Barta's bound for the XY model on a polyhedron of 20 triangles and 4 quadrilaterals

For 16 spins 1/2, H = Σ (−SᵢˣSⱼˣ − SᵢʸSⱼʸ) over 38 bonds: the path 1–2–…–16, 1–3, 1–6, 2–6, 2–8, 2–13, 3–5, 3–12, 3–13, 4–6, 5–7, 5–12, 6–8, 7–9, 7–11, 8–14, 9–11, 9–14, 9–16, 10–15, 11–15, 12–15, 13–15, 14–16. Bound the lowest energy E with total Sᶻ = 0, and the step from E to the lowest energy with Sᶻ = 1.

Bounds are rounded outwards (lower ones down, upper ones up) unless marked “about”, and the stars' minima are rounded down. Errors and the step's range come from the printed bounds.

Every exchange element is −1/2, though the graph has odd loops, so E ≥ min Hψ/ψ for any ψ > 0 on the 12,870 configurations with 8 spins down. If a counts antiparallel bonds, ψ = 1 has Hψ/ψ = −0.5a. As a is at most 28 and averages 38×2×8×8/(16×15) = 304/15, −14 ≤ E ≤ −10.133.

Take ψ = tᵃ with t = 1.08. Exchanging an antiparallel bond's spins adds −½t^(the change in a) to the diagonal energy. The worst configuration at each a:
a | configurations | down spins of the worst | Hψ/ψ
28 | 10 | {2,3,5,6,9,11,14,15} | −½(12t⁻² + 16t⁻³) ≥ −11.495
27 | 16 | {1,2,4,7,9,10,12,14} | −½(2t + 5t⁻¹ + 6t⁻² + 6t⁻³ + 6t⁻⁴ + t⁻⁵ + t⁻⁶) ≥ −11.209
26 | 120 | {1,4,7,8,9,12,13,15} | −½(4 + 8t⁻¹ + 6t⁻² + 8t⁻³) ≥ −11.452
25 | 272 | {2,3,5,6,9,10,12,14} | −½(t² + 2t + 3 + 8t⁻¹ + 5t⁻² + 4t⁻³ + 2t⁻⁴) ≥ −11.333
24 | 834 | {1,5,6,9,10,12,13,14} | −½(8 + 16t⁻¹) ≥ −11.408
23 | 1520 | {1,4,7,9,11,12,13,14} | −½(2t² + 5t + 6 + 7t⁻¹ + t⁻² + 2t⁻³) ≥ −11.330
22 | 1616 | {1,3,5,8,9,10,12,14} | −½(12t + 10) ≥ −11.480
21 | 2000 | {2,3,5,7,8,10,13,14} | −½(t³ + 4t² + 7t + 3 + 5t⁻¹ + t⁻³) ≥ −10.955
20 | 1862 | {1,3,5,7,9,11,12,14} | −½(5t³ + 5t² + 6t + t⁻¹ + 3t⁻²) ≥ −11.055
19 | 1424 | {1,5,7,8,9,11,12,14} | −½(t⁴ + 4t³ + 4t² + 5t + 2 + 2t⁻¹ + t⁻³) ≥ −10.556
18 | 1288 | {2,3,4,8,9,10,13,14} | −½(2t⁴ + 8t³ + 4t² + 4t) ≥ −10.893
17 | 848 | {2,3,5,7,8,11,12,13} | −½(t⁵ + t⁴ + 4t³ + 4t² + 6t + t⁻¹) ≥ −9.971
16 | 480 | {1,3,5,7,9,10,11,12} | −½(2t⁵ + 2t⁴ + 8t³ + 2t² + 2t) ≥ −10.116
15 | 208 | {1,2,3,4,6,8,9,10} | −½(t⁶ + 2t⁵ + t⁴ + 3t³ + 3t² + 4t + t⁻¹) ≥ −9.206
14 | 248 | {2,4,6…11} | −½(2t⁶ + 4t⁵ + 2t⁴ + 4t³ + 2) ≥ −9.406
13 | 48 | {1,2,3,5…9} | −½(3t⁶ + t⁴ + 3t³ + 4t + 1 + t⁻¹) ≥ −8.074
12 | 64 | {1,2,6…11} | −½(4t⁶ + 8t⁵) ≥ −9.052
10 | 8 | {1…6,8,12} | −½(4t⁵ + 4t⁴ + 2) ≥ −6.660
8 | 4 | {1…8} | −½(4t⁶ + 4t⁵) ≥ −6.113
So E ≥ −11.495. Raising t worsens the row a = 22, and lowering it a = 28. Numerically, those values of a hold 16% and 0.38% of the true state's weight.

For comparison, a star of d bonds with Sᶻ = m has its lowest level at −Δ/4 − ½√((d+1)²/4 + (Δ² − 1)m²) if |m| ≤ (d − 1)/2, where Δ = 0 is the zz coupling. Its polarized states, at Δd/4, lie higher. H is half the sum of the stars of 3, 5 and 6 bonds around every site, with the minima −4/4, −6/4 and −½√(3.5² − 1×0.5²), so E ≥ ½(−4×1 − 8×1.5 − 4×1.733) = −11.466.

The eigenvector certifies −10.58820 ≤ E ≤ −10.58819. Barta's and Rayleigh's bounds, each optimized, with parameters counted after symmetry and errors relative to that upper end:
  tᵃ (1 parameter): −11.483 (8.5%) and −10.532 (0.53%)
  a factor per bond (6 parameters, 0.1 s): −11.208 (5.9%) and −10.546 (0.40%)
  + pairs at distance 2 (18 parameters, 0.3 s): −10.757 (1.6%) and −10.5870 (0.011%)
  + all pairs (22 parameters, 0.3 s): −10.741 (1.4%) and −10.58728 (0.0086%)
Rayleigh's best t is about 1.125, and at its unrounded value Barta's bound is about −12.1.

With 7 spins down, such functions give [−10.571, −10.42876]. So by them alone the step lies between −10.571 + 10.58728 = 0.01628 and −10.42876 + 10.741 = 0.31224. That sector's eigenvector certifies [−10.42964, −10.42963], and the two eigenvectors narrow the difference to [0.15855, 0.15857].